Two proposed lower bounds for three attracting masses, 1, 9 and 9

In the 3D continuum (ħ = 1), three particles with masses 1, 9 and 9 have
H = p₁²/2 + p₂²/18 + p₃²/18 − 5/r₁₂ − 2/r₁₃ − 2/r₂₃.
E is the bottom of the spectrum at zero total momentum, with no exchange symmetry imposed.
Test these claims.
(a) With reduced masses 0.9, 0.9 and 9/2, no pair can lie below its own ground state, so E ≥ −45/4 − 1.8 − 9.
(b) E is concave in the inverse masses and couplings, so they may be replaced by their means, 11/27 and 3. Hall and Post's bound then gives E ≥ −(9/8)·3²/(11/27).

Final and intermediate bounds are rounded outwards (lower ones down, upper ones up) unless marked otherwise, with their coefficients rounded in the safe direction. The gap comes from the printed bounds.

1. A trial state. Any state's mean energy bounds E from above. Put r₁₂ = x + y, r₁₃ = x + z, r₂₃ = y + z, with volume r₁₂r₁₃r₂₃ dx dy dz. For the weight exp(−αx − βy − γz), let Π = αβγ. In units of 1/Π³, the overlap (the integral of 1) is 2(α + β + γ)(αβ + αγ + βγ) − 4Π, and the integral of 1/r₁₂ is 2α²β² + (α + β + γ)Π. By parts, ψ = e^(−F) has ⟨p²⟩ = ⟨∇²F⟩/2. Take ψ = exp(−r₁₂ − r₁₃/2 − 5r₂₃/2).
ψ² has (α, β, γ) = (3, 7, 6), Π = 126 and overlap 2·16·81 − 4·126 = 2088. 1/r₁₂ gives 2·21² + 2016 = 2898, 1/r₁₃ gives 2·18² + 2016 = 2664 and 1/r₂₃ gives 2·42² + 2016 = 5544.
Then p₁² gives 2898 + (1/2)·2664 = 4230, p₂² gives 2898 + (5/2)·5544 = 16758 and p₃² gives (1/2)·2664 + (5/2)·5544 = 15192. The kinetic energy is (1/2)·4230 + (1/18)·16758 + (1/18)·15192 = 3890 and the net attraction is 5·2898 + 2·2664 + 2·5544 = 30906.
Multiplying the exponents by λ gives ⟨H⟩ ≤ 1.8631λ² − 14.801λ. At λ ≈ 3.972, E ≤ −14.801²/(4·1.8631) ≤ −29.39.

2. A bound that holds. Each of these momenta is conjugate to its pair's separation, and is squared using p₁ + p₂ + p₃ = 0:
k₁₂ = 0.9p₁ − p₂/10, k₁₂² = 0.9p₁² + p₂²/10 − 0.09p₃²
k₁₃ = 0.8p₁ − p₃/5, k₁₃² = 0.8p₁² − 0.16p₂² + p₃²/5
k₂₃ = 0.4p₂ − 0.6p₃, k₂₃² = −0.24p₁² + 0.4p₂² + 0.6p₃²
The kinetic energy is at least 0.43k₁₂² + 0.171k₁₃² + 0.0997k₂₃², term by term:
p₁²: 0.9·0.43 + 0.8·0.171 − 0.24·0.0997 ≤ 1/2
p₂²: 0.1·0.43 − 0.16·0.171 + 0.4·0.0997 ≤ 1/18
p₃²: −0.09·0.43 + 0.2·0.171 + 0.6·0.0997 ≤ 1/18
As ak² − g/r ≥ −g²/(4a), E ≥ −(25/0.43 + 4/0.171 + 4/0.0997)/4 ≥ −30.42.

3. The claims.
(a) comes to −22.05, and is false: the trial state lies at least 7.34 below it. At zero total momentum the pairs' kinetic energies add up to the total only with the weights (mᵢ + mⱼ)/19, which are 10/19, 10/19 and 18/19.
(b) comes to −24.86 (rounded down), and is false: the trial state lies at least 4.53 below it. Concavity runs the other way: the symmetric system is the mean of the six relabellings of this one, so its energy is at least E.

Result: −30.42 ≤ E ≤ −29.39. The gap is 3.5% of the trial state's total binding, 29.39.